Pairing of 4 active spin-½ fermions in an evenly spaced ladder of 4-fold levels: quasi-spin bounds

The model keeps four levels at ε = 0, 1, 2, 3 (in model units), with room for Ω = 2, 2, 2, 2 time-reversed pairs. All 4 spin-½ fermions are paired (seniority 0). With p_j pairs in level j, and S₊ = Σ S_j₊ creating a pair in any state,
H = 2 p₂ + 4 p₃ + 6 p₄ − G S₊S₋, G = 0.4.
Bound the lowest energy E in this sector.

Bounds are rounded outwards (lower ones down, upper ones up), and the terms that go into them to the safe side. Gaps come from the printed numbers, unless stated otherwise.

The levels are quasi-spins 1, 1, 1, 1, with S_j₊S_j₋ = p_j(Ω_j − p_j + 1). The Fermi sea p = (2, 0, 0, 0) gives E ≤ 0 − 0.4·(2·1) = −0.8. The total quasi-spin is ≤ 4, so its Casimir gives S₊S₋ ≤ 2·7 = 14 and E ≥ 0 − 0.4·14 = −5.6. The state φ that attains 14 fills each level to 1/4, and has energy (1/4)·24 − 5.6 ≤ 0.400.

Schur complement. The state φ draws 2 of 8 places without replacement, so its energy variance is (2·6/7)·[112/8 − (24/8)²] ≤ 8.5715. Orthogonal to φ the quasi-spin is ≤ 3, so S₊S₋ ≤ 1·6 and H ≥ 0 − 0.4·6 = −2.4. The lower root of (0.4 − E)(−2.4 − E) = 8.5715 gives E ≥ −4.246.

Cooper pairs as bosons. Since p_j ≥ S_j₊S_j₋/Ω_j, Cauchy–Schwarz shows that each pair has at least the energy z, for any z < 0 with G Σ Ω_j/(2ε_j − z) ≤ 1. At z = −1.531 that sum is 0.4·(2/1.531 + 2/3.531 + 2/5.531 + 2/7.531) < 1, so E ≥ 2·(−1.531) ≥ −3.062.

Two-level pieces. Write H as a sum of three pieces, each with one step of the spectrum and a share of G, so that E is at least the sum of their minima. With q pairs above level k, a piece is tridiagonal in q, for two quasi-spins that Perron–Frobenius makes maximal.
k | piece | quasi-spins | q | lowest ≥
1 | 2 q − 0.24 S₊S₋ | 1, 3 | 0 to 2 | −1.2380
2 | 2 q − 0.156 S₊S₋ | 2, 2 | 0 to 2 | −1.2491
3 | 2 q − 0.004 S₊S₋ | 3, 1 | 0 to 2 | −0.0402
Piece 1 has diagonal (−0.48, 0.08, 1.6) and off-diagonal −0.24·(√12, √20). Shifted by 1.2380, its pivots are 0.758, 0.406, 0.0014 > 0.
Piece 2 has diagonal (−0.936, 0.752, 3.064) and off-diagonal −0.156·(√24, √24). Shifted by 1.2491, its pivots are 0.313, 0.136, 0.0083 > 0.
Piece 3 has diagonal (−0.04, 1.968, 3.992) and off-diagonal −0.004·(√20, √12). Shifted by 0.0402, its pivots are 0.000200, 0.408, 4.0 > 0.
Summing all three, E ≥ −2.528.

Barta. No off-diagonal element of H is positive, so E is at least the least local energy Hψ/ψ of any ψ > 0. With the amplitude Π x_j^p_j on each placement of the 2 pairs, Hψ/ψ = Σ 2ε_j p_j − G[2 + (Σ p_j/x_j)(Σ (Ω_j − p_j) x_j)]. For x = 1, 0.4336, 0.2768, 0.2033, the five lowest of the 10 fillings p and the highest are
(2, 0, 0, 0): 0 − 0.4·(2 + 2·1.8274) ≥ −2.262
(0, 0, 2, 0): 8 − 0.4·(2 + 7.2255·3.2738) ≥ −2.262
(0, 2, 0, 0): 4 − 0.4·(2 + 4.6126·2.9602) ≥ −2.262
(0, 0, 0, 2): 12 − 0.4·(2 + 9.8377·3.4208) ≥ −2.262
(0, 0, 1, 1): 10 − 0.4·(2 + 8.5316·3.3473) ≥ −2.224
(1, 0, 0, 1): 6 − 0.4·(2 + 5.9189·2.6241) ≥ −1.013
So E ≥ −2.262.

The projected BCS state (S₁₊ + 0.4 S₂₊ + 0.23 S₃₊ + 0.17 S₄₊)²|0⟩/2! has a squared norm of about 2.05, the t² coefficient of (1 + t)² (1 + 0.16 t)² (1 + 0.0529 t)² (1 + 0.0289 t)². It has ⟨p⟩ ≈ 1.44, 0.362, 0.125, 0.0690 and, from unrounded values, Σ 2ε_j⟨p_j⟩ ≤ 1.63856 and ⟨S₊S₋⟩ ≥ 9.08967, so E ≤ 1.63856 − 0.4·9.08967 ≤ −1.9973. Barta's least and greatest local energies Hψ/ψ for a converged ψ > 0 (10 components, 20 ms) give −2.0077 ≤ E ≤ −2.0076, with ⟨p⟩ ≈ 1.45, 0.355, 0.130, 0.0653. That upper bound is a gain of 1.2076 on the sea, of which this projected state misses 0.85%.

The column G = 0.4 gives the gap from each lower bound above to −2.0076, as a share of that gain. The other two use their own gains, and retuned, unrounded bounds.
method | G = 0.1 | G = 0.4 | G = 1.6 | time
Casimir | 2589% | 297% | 38% | <1 ms
Schur | 3744% | 185% | 3.0% | <1 ms
bosons | 14% | 87% | 24% | 70 ms
two-level pieces | 89% | 43% | 2.2% | 40 ms
Barta | 82% | 21% | 0.78% | 20 ms